Weighted Anderson clusters for the spin-½ Heisenberg J₁–J₂ chain with four-spin exchange

Each site n ∈ ℤ has a spin Sₙ of length ½ (ħ = 1), and

H = Σₙ [Sₙ·Sₙ₊₁ + 2 [Sₙ·Sₙ₊₂ + (Sₙ·Sₙ₊₁)(Sₙ₊₂·Sₙ₊₃)]].

Bound the ground-state energy per site, e, by sharing each coupling among its copies in a finite cluster, equally and then optimally.

Gaps come from the printed, rounded bounds.

If the translates of K add up to H, then e is at least K's lowest level. All bounds are verified and rounded outwards. On S₁…S₄, equal shares give

K = (1/3) (S₁·S₂ + S₂·S₃ + S₃·S₄) + S₁·S₃ + S₂·S₄ + 2 (S₁·S₂)(S₃·S₄).

For total spin 0, with S₁ + S₂ of length 0 or 1, the matrix is [[5/8, −5√3/12], [−5√3/12, −7/8]]. The sectors of K begin at −(3 + 4√39)/24 ≈ −1.166 for total spin 0 (2 multiplets), −23/24 ≈ −0.958 for 1 (3) and 0.875 for 2 (1). So e ≥ −1.166.

The lowest multiplet has ⟨S₁·S₂⟩ = 0.11, ⟨S₂·S₃⟩ = −0.13 and ⟨S₃·S₄⟩ = 0.11. To first order, moving part of a positive coupling to a copy with a higher mean raises the level. Optimizing and rounding gives

K = 0.5 S₁·S₂ + 0.5 S₃·S₄ + S₁·S₃ + S₂·S₄ + 2 (S₁·S₂)(S₃·S₄).

For total spin 0, with S₁ + S₂ of length 0 or 1, the matrix is [[3/8, −√3/2], [−√3/2, −5/8]]. The sectors of K begin at −1.125 for total spin 0, −1.125 for 1 and 0.875 for 2. So e ≥ −1.125.

Matrix-product states of bond dimension χ give e ≤ −0.623 (χ = 2), −0.741 (χ = 4), −0.759 (χ = 8), −0.767 (χ = 16) and −0.769 (χ = 32 to 48). The table has each cluster's lower bound with equal shares, that level's total spin, and the bound with optimized shares. A gap is the distance to −0.769 as a fraction of |e| ≈ 0.769.

cluster | states | equal shares | total spin | gap | optimized | gap | time
S₁…S₄ | 16 | −1.166 | 0 | 52% | −1.125 | 46% | 0.02 s
S₁…S₅ | 32 | −0.990 | ½ | 29% | −0.908 | 18% | 0.02 s
S₁…S₆ | 64 | −0.985 | 0 | 28% | −0.886 | 15% | 0.03 s
S₁…S₇ | 128 | −0.915 | ½ | 19% | −0.857 | 11% | 0.05 s
S₁…S₈ | 256 | −0.913 | 0 | 19% | −0.845 | 9.9% | 0.2 s
S₁…S₉ | 512 | −0.868 | ½ | 13% | −0.818 | 6.4% | 0.4 s
S₁…S₁₀ | 1024 | −0.877 | 0 | 14% | −0.811 | 5.5% | 1 s
S₁…S₁₁ | 2048 | −0.853 | ½ | 11% | −0.805 | 4.7% | 3 s
S₁…S₁₂ | 4096 | −0.854 | 0 | 11% | −0.802 | 4.3% | 8 s
S₁…S₁₃ | 8192 | −0.836 | ½ | 8.7% | −0.794 | 3.3% | 8 s
S₁…S₁₄ | 16384 | −0.841 | 0 | 9.4% | −0.792 | 3.0% | 31 s

So −0.792 ≤ e ≤ −0.769. The lower bound comes from the row S₁…S₁₄, by a separate certificate that is not printed. Optimized, S₁…S₉ already beats the −0.836 of 13 spins with equal shares. On S₁…S₁₁ optimizing gains 0.048. With the rest kept equal, reweighting Sₙ·Sₙ₊₁ alone recovers 5% of the unrounded gain; Sₙ·Sₙ₊₂ alone, 43%; (Sₙ·Sₙ₊₁)(Sₙ₊₂·Sₙ₊₃) alone, 29% (separate gains need not add up).

On S₁…S₁₄, the rounded shares below, listed from left to right, prove e ≥ −0.794. This cluster's −0.792 in the table above uses the shares before rounding. At the optimum, some state of the lowest level gives all copies of a term one mean. The means are uncertified.

term | copies' means at equal shares | new shares | common mean at the optimum | trial state
Sₙ·Sₙ₊₁ | 0.003, −0.004, 0.001, 0.03, −0.15, 0.07, −0.03, 0.07, −0.15, 0.03, 0.001, −0.004, 0.003 | 0.01, 0.02, 0.06, 0.09, 0.11, 0.14, 0.14, 0.14, 0.11, 0.09, 0.06, 0.02, 0.01 | −0.009 | −0.008
Sₙ·Sₙ₊₂ | −0.66, −0.61, −0.24, −0.33, −0.48, −0.42, −0.42, −0.48, −0.33, −0.24, −0.61, −0.66 | 0.04, 0.08, 0.15, 0.2, 0.26, 0.27, 0.27, 0.26, 0.2, 0.15, 0.08, 0.04 | −0.439 | −0.432
(Sₙ·Sₙ₊₁)(Sₙ₊₂·Sₙ₊₃) | 0.10, 0.04, −0.01, 0.05, 0.01, 0.06, 0.01, 0.05, −0.01, 0.04, 0.10 | 0.05, 0.12, 0.17, 0.24, 0.28, 0.28, 0.28, 0.24, 0.17, 0.12, 0.05 | 0.048 | 0.051

Periodic rings have the uncertified energies per site −0.7827 for 14 sites (inside [−0.792, −0.769]), −0.7685 for 15 (above) and −0.7851 for 16 (inside).

With coupling J on (Sₙ·Sₙ₊₁)(Sₙ₊₂·Sₙ₊₃), the cluster S₁…S₄ has these rounded best shares. The upper bounds use χ ≤ 16.

J | equal-share bound | shares of Sₙ·Sₙ₊₁ | Sₙ·Sₙ₊₂ | e ≥ | e ≤
0.5 | −1.408 | 0.31, 0.38, 0.31 | 1, 1 | −1.407 | −0.857
1 | −1.316 | 0.375, 0.25, 0.375 | 1, 1 | −1.3125 | −0.824
3 | −55/48 | 0.28, 0.44, 0.28 | 1, 1 | −1.0925 | −0.787
4 | −4/3 | 0.15, 0.7, 0.15 | 1, 1 | −1.15 | −0.857